Temple and Schur bounds for Mn₄ as a three-armed star

Site 1 is Mn³⁺ (s = 2); sites 2, 3, 4 are Mn²⁺ (s = 5/2). H = Σ J Sᵢ·Sⱼ over 3 bonds (model values, cm⁻¹):
J = 12 on 1–2
J = 9 on 1–4
J = 8 on 1–3
Bound E(S), the lowest energy of total spin S, and find the ground state's spin.

Bounds are rounded outwards (lower ones down, upper ones up), and the squared elements w and the terms of Schur's sum are rounded up. Errors and differences come from the printed numbers.

With S(…) summing spins, H is H₀ = 9 S₁·S(2,3,4) plus V = 3 S₁·S₂ − S₁·S₃. If S(2,4) and S(2,3,4) have spins a and b, H₀ has Kambe's levels ε = −4.5 b(b+1) + 4.5 S(S+1) − 27. Piece by piece,
  3 S₁·S₂ ≥ −3×2×(5/2 + 1) = −21
  −S₁·S₃ ≥ −2×(5/2) = −5
So V ≥ −21 − 5 = −26.

By Weyl, a sector's nth level is at least its nth ε − 26; ρ is this bound for n = 2. Its first Kambe state has ⟨H⟩ = η ≥ E, where each bond of V adds J × projection factors × the dot product of the groups it joins. V's squared elements w to other states follow from 6j symbols, and only nonzero ones are listed. Temple gives E ≥ η − Σw/(ρ − η) if η < ρ. The Schur complement gives E ≥ L if L < ρ and Σ w/(ε − 26 − L) ≤ η − L.

S = 11/2, 15 multiplets: (a, b) = (5, 15/2) at ε = −153, (4, 13/2) at −85.5, (5, 13/2) at −85.5, (3, 11/2) at −27, …
  η = −153 + 3×(1/3)×(−17) − 1×(1/3)×(−17) = −493/3, between −164.3334 and −164.3333, and ρ = −111.5.
  To (4, 13/2) at −85.5: w = 3²×44/21 < 18.86
  To (5, 13/2) at −85.5: w = (3 + 2×1)²×44/63 < 17.47
  Temple: E ≥ −164.3334 − 36.33/52.8333 ≥ −165.022.
  Schur: L = −165.013 works, as 18.86/53.513 + 17.47/53.513 ≤ 0.3525 + 0.3265 = 0.679 ≤ 0.6796.

S = 9/2, 20 multiplets: (a, b) = (4, 13/2) at ε = −135, (5, 13/2) at −135, (3, 11/2) at −76.5, (4, 11/2) at −76.5, …
  η = −135 + 3×(4/13)×(−15) − 1×(5/13)×(−15) = −1860/13, between −143.077 and −143.0769. The lowest ε is degenerate, so Weyl's E ≥ −161 stands.

Diagonalization certifies −164.82767 ≤ E(11/2) ≤ −164.82766. Errors from that upper end, relative to η − E ≈ −164.3333 + 164.82766 = 0.49436, with Schur and Ritz keeping the lowest Kambe states exactly:
  Weyl: ≥ −179 (2867%)
  Temple: ≥ −165.022 (39%)
  1 state: ≥ −165.013 (37%), ≤ −164.3333 (100%)
  3 states: ≥ −164.8289 (0.25%), ≤ −164.8222 (1.1%)
  6 states: ≥ −164.82767 (<0.01%), ≤ −164.82762 (<0.01%)
Second-order perturbation theory, −164.3333 − 18.86/67.5 − 17.47/67.5 ≈ −164.872, is too low by 9.0% of η − E.

For other spins Weyl gives E(7/2) ≥ −143 from (3, 11/2), E(5/2) ≥ −125 from (2, 9/2), E(13/2) ≥ −120.5 from (5, 15/2), and no less for the rest. So S = 11/2 is lowest, by between −161 + 164.82766 = 3.82766 and −143.0769 + 164.82767 = 21.75077 cm⁻¹.